Bottom of the lowest band, from local energies, in a one-dimensional lattice without a centre of inversion

A particle in the infinite continuum has H = −∇² + V, where

V = 4 C₁ − 2 C₂ + 1.5 C₃
C₁ = sin x
C₂ = cos 2x
C₃ = cos 3x

Here x is the position times the lattice's wave number b, and energies are in units of ħ²b²/2m. Bound the least energy E₀, which is measured from V's mean.

Bounds are rounded outwards (lower ones down, upper ones up). Percentages come from the printed numbers.

Term by term V ≥ −(4×1 + 2×1 + 1.5×1) = −7.5, and subdividing the cell proves V ≥ v = −4.05. To improve on E₀ ≥ −4.05, write H = (∇ + ∇S)†·(∇ + ∇S) + ε, with S real and periodic. Here ε = V + ∇²S − |∇S|² is the local energy of exp(−S). The first term is nonnegative and annihilates exp(−S), so min ε ≤ E₀ ≤ max ε (Barta).

Build S from C₁, C₂ and C₃. Each symmetrized wave C below has −∇²C = tC, so its coefficient in ∇Cᵢ·∇Cⱼ is that in CᵢCⱼ times (tᵢ + tⱼ − t)/2.

wave | t | size at most
C₁ | 1 | 1
C₂ | 4 | 1
C₃ | 9 | 1
C₄ = cos x | 1 | 1
C₅ = sin 2x | 4 | 1
C₆ = sin 3x | 9 | 1
C₇ = cos 4x | 16 | 1
C₈ = sin 4x | 16 | 1
C₉ = cos 5x | 25 | 1
C₁₀ = cos 6x | 36 | 1

C₁² = 1/2 − (1/2) C₂, so |∇C₁|² = 1/2 + (1/2) C₂
C₁C₂ = −(1/2) C₁ + (1/2) C₆, so ∇C₁·∇C₂ = −C₁ − C₆
C₁C₃ = −(1/2) C₅ + (1/2) C₈, so ∇C₁·∇C₃ = −(3/2) C₅ − (3/2) C₈
C₂² = 1/2 + (1/2) C₇, so |∇C₂|² = 2 − 2 C₇
C₂C₃ = (1/2) C₄ + (1/2) C₉, so ∇C₂·∇C₃ = 3 C₄ − 3 C₉
C₃² = 1/2 + (1/2) C₁₀, so |∇C₃|² = 9/2 − (9/2) C₁₀

For S = s₁C₁ + s₂C₂ + s₃C₃, ε has mean −0.5 s₁² − 2 s₂² − 4.5 s₃², and its terms include C₁ times 4 − s₁ + 2 s₁s₂, C₂ times −2 − 4 s₂ − 0.5 s₁² and C₃ times 1.5 − 9 s₃.

The coefficients 4, −0.5 and 1/6 would make ∇²S cancel V. Tuned for a term-by-term estimate, S = 0.001 C₁ − 0.26 C₂ + 0.16 C₃ gives
ε = −0.2504005 + 3.99848 C₁ − 0.9600005 C₂ + 0.06 C₃ + 0.2496 C₄ + 0.00048 C₅ − 0.00052 C₆ + 0.1352 C₇ + 0.00048 C₈ − 0.2496 C₉ + 0.1152 C₁₀.
The waves add up to at most 5.770 in size, so E₀ ≥ −6.03, which is no better than v.

Tuned for the true minimum, S = 0.97 C₁ − 0.3 C₂ + 0.15 C₃ gives
ε = −0.7517 + 2.448 C₁ − 1.27045 C₂ + 0.15 C₃ + 0.27 C₄ + 0.4365 C₅ − 0.582 C₆ + 0.18 C₇ + 0.4365 C₈ − 0.27 C₉ + 0.10125 C₁₀.
At x = 3π/2, ε ≈ −2.43, and subdivision proves −2.51 ≤ ε ≤ 3.9 everywhere.

Since min ε is concave in S, it can be maximized numerically, and then proved by subdivision. The listed waves join S in order of their terms' sizes in the last ε above. The shortfall is measured from the upper end of −2.18039 ≤ E₀ ≤ −2.18038, which Ritz's method and a Schur complement give in 53 fully symmetric functions (the ground state is positive, so it has that symmetry).

waves in S | rounded coefficients of C₁, C₂, C₃ | E₀ ≥ | relative shortfall | time
C₁, C₂ and C₃ | 0.98, −0.30, 0.14 | −2.50 | 15% | 10 ms
+ C₅, C₆ | 1.3, −0.37, 0.10 | −2.30 | 5.5% | 10 ms
+ C₄, C₈, C₉ | 1.4, −0.40, 0.10 | −2.257 | 3.5% | 17 ms
+ C₇, C₁₀ | 1.4, −0.41, 0.10 | −2.197 | 0.76% | 22 ms
+ 10 more from the previous row's ε | 1.5, −0.46, 0.10 | −2.1831 | 0.12% | 62 ms

The dual of the first row minimizes the energy over densities subject only to the uncertainty relation ⟨−∇²⟩ ≥ (1/4) ⟨C₁⟩²/⟨1/2 + (1/2) C₂⟩ and those for other mixtures of C₁, C₂ and C₃. These means are uncertified:

mean of | relaxed density | ground state
C₁ | −0.69 | −0.67
C₂ | −0.17 | −0.14
C₃ | −0.38 | −0.19
−∇² | 0.48 | 0.52

Second-order perturbation theory gives −4²×(1/2)/1 − 2²×(1/2)/4 − 1.5²×(1/2)/9 ≈ −8.625, which is provably too low, by about 296% of |E₀|.